The magnetization curve of the spin-(½, ½, 3/2) Heisenberg comb with two-spin teeth

Each cell n ∈ ℤ has spins aₙ, bₙ and cₙ of lengths ½, ½ and 3/2 (ħ = 1), and

H = H₀ − h Sᶻ_total, with H₀ = Σₙ [aₙ·aₙ₊₁ + 0.5 aₙ·bₙ + bₙ·cₙ].

Bound M, the ground state's Sᶻ per cell, for h ≥ 0.

Bounds on energies, M and h are rounded outwards (lower ones down, upper ones up). Widths come from the printed bounds.

Let e(h) be the ground-state energy per cell. At h = 2.2, the translates of

K = a₁·a₂ + 0.25 a₁·b₁ + 0.25 a₂·b₂ + b₁·c₁ − aᶻ₁ − 1.2 aᶻ₂ − 2 bᶻ₁ − 0.2 bᶻ₂ − 2.2 cᶻ₁

add up to H. The lowest sectors of K begin at −4.179 for total Sᶻ = ½ (15 states), −4.474 for 3/2 (11), −4.521 for 5/2 (5) and −4.375 for 7/2 (1). So e(2.2) ≥ −4.521.

Below, L ≤ e comes in the same way from clusters of up to eight spins, with the best added operator that cancels between translates. These are separate certificates, which are not printed, and L(2.2) = −4.464 improves on the bound from K. A matrix-product state with ⟨H₀⟩ ≤ ε and magnetization m (both rounded safely) gives e ≤ U = ε − hm, rounded up. Reversing all spins shows that M ≥ 0 for h > 0. A ground state at h is a trial state at h′, so (h′ − h)M ≤ U(h) − L(h′), and the best h′ on each side gives the last column. A cluster certificate proves M = 2.5 for h > 2.449.

h | ε | m | U | L | proved M
0 | −1.7427 | 0 | −1.7427 | −1.785 | within ±1.12
0.2 | −1.712 | 1.0328 | −1.9185 | −1.978 | 0.66 to 1.19
0.4 | −1.7026 | 1.0646 | −2.1284 | −2.191 | 0.85 to 1.21
0.6 | −1.6874 | 1.095 | −2.3444 | −2.412 | 0.93 to 1.24
0.8 | −1.6642 | 1.1281 | −2.5666 | −2.642 | 0.98 to 1.27
1 | −1.6302 | 1.1657 | −2.7959 | −2.875 | 1.02 to 1.30
1.2 | −1.5801 | 1.2111 | −3.0334 | −3.108 | 1.05 to 1.36
1.4 | −1.5009 | 1.2717 | −3.2812 | −3.341 | 1.09 to 1.42
1.6 | −1.3456 | 1.3745 | −3.5448 | −3.575 | 1.13 to 1.51
1.8 | −1.1381 | 1.5 | −3.8381 | −3.848 | 1.31 to 1.55
2 | −1.1381 | 1.5 | −4.1381 | −4.148 | 1.45 to 1.63
2.2 | −0.4158 | 1.8326 | −4.4475 | −4.464 | 1.49 to 2.23
2.4 | 0.7894 | 2.3619 | −4.8791 | −4.892 | 2.07 to 2.48
2.6 | 1.125 | 2.5 | −5.375 | −5.375 | 2.5

The trial states stay at m ≈ 3/2 (3/5 of saturation) from h = 1.8 to 2, but with U − L up to 0.0099 there, M is held only loosely. The trial state at h = 1.8 has, averaged over n, ⟨aᶻₙ⟩ = 0.404, ⟨bᶻₙ⟩ = −0.225, ⟨cᶻₙ⟩ = 1.321, ⟨aₙ·aₙ₊₁⟩ = 0.097, ⟨aₙ·bₙ⟩ = −0.368 and ⟨bₙ·cₙ⟩ = −1.051.

At h = 2, the rows 1.8 and 2.2 give (−3.848 + 4.1381)/0.2 ≤ M ≤ (−4.1381 + 4.464)/0.2. That interval depends on the cluster (a run of sites in the order a₁, b₁, c₁, a₂, …) as follows. The row a₁…b₂ beats the −4.521 of K on the same cluster, because K has only simple weights and no other added operator.

best of up to three clusters of each length, by the sum of both L | L(1.8) | L(2.2) | M(2) | width, as a part of saturation | time
a₁…a₂ | −3.874 | −4.544 | 1.32 to 2.03 | 28% | 0.1 s
a₁…b₂ | −3.874 | −4.505 | 1.32 to 1.84 | 21% | 0.2 s
a₁…c₂ | −3.874 | −4.5 | 1.32 to 1.81 | 20% | 0.3 s
a₁…a₃ | −3.848 | −4.475 | 1.45 to 1.69 | 9.6% | 1 s
first table (up to 8 spins) | −3.848 | −4.464 | 1.45 to 1.63 | 7.2% | 5 s

The rounded table can't prove an exactly flat plateau, but it limits how wide one can be. A state of magnetization M has ⟨H₀⟩ ≥ L + hM for every row of the first table. To be a ground state it must lie at or below every trial energy, which is possible only between the fields listed here for chosen values of M.

M | ⟨H₀⟩ ≥ | lowest h | highest h
1/2 | −1.785 | 0 | (−1.712 + 1.785)/(1.0328 − 0.5) ≤ 0.14
3/2 | −1.148 | (−1.148 + 1.3456)/(1.5 − 1.3745) ≥ 1.57 | (−0.4158 + 1.148)/(1.8326 − 1.5) ≤ 2.21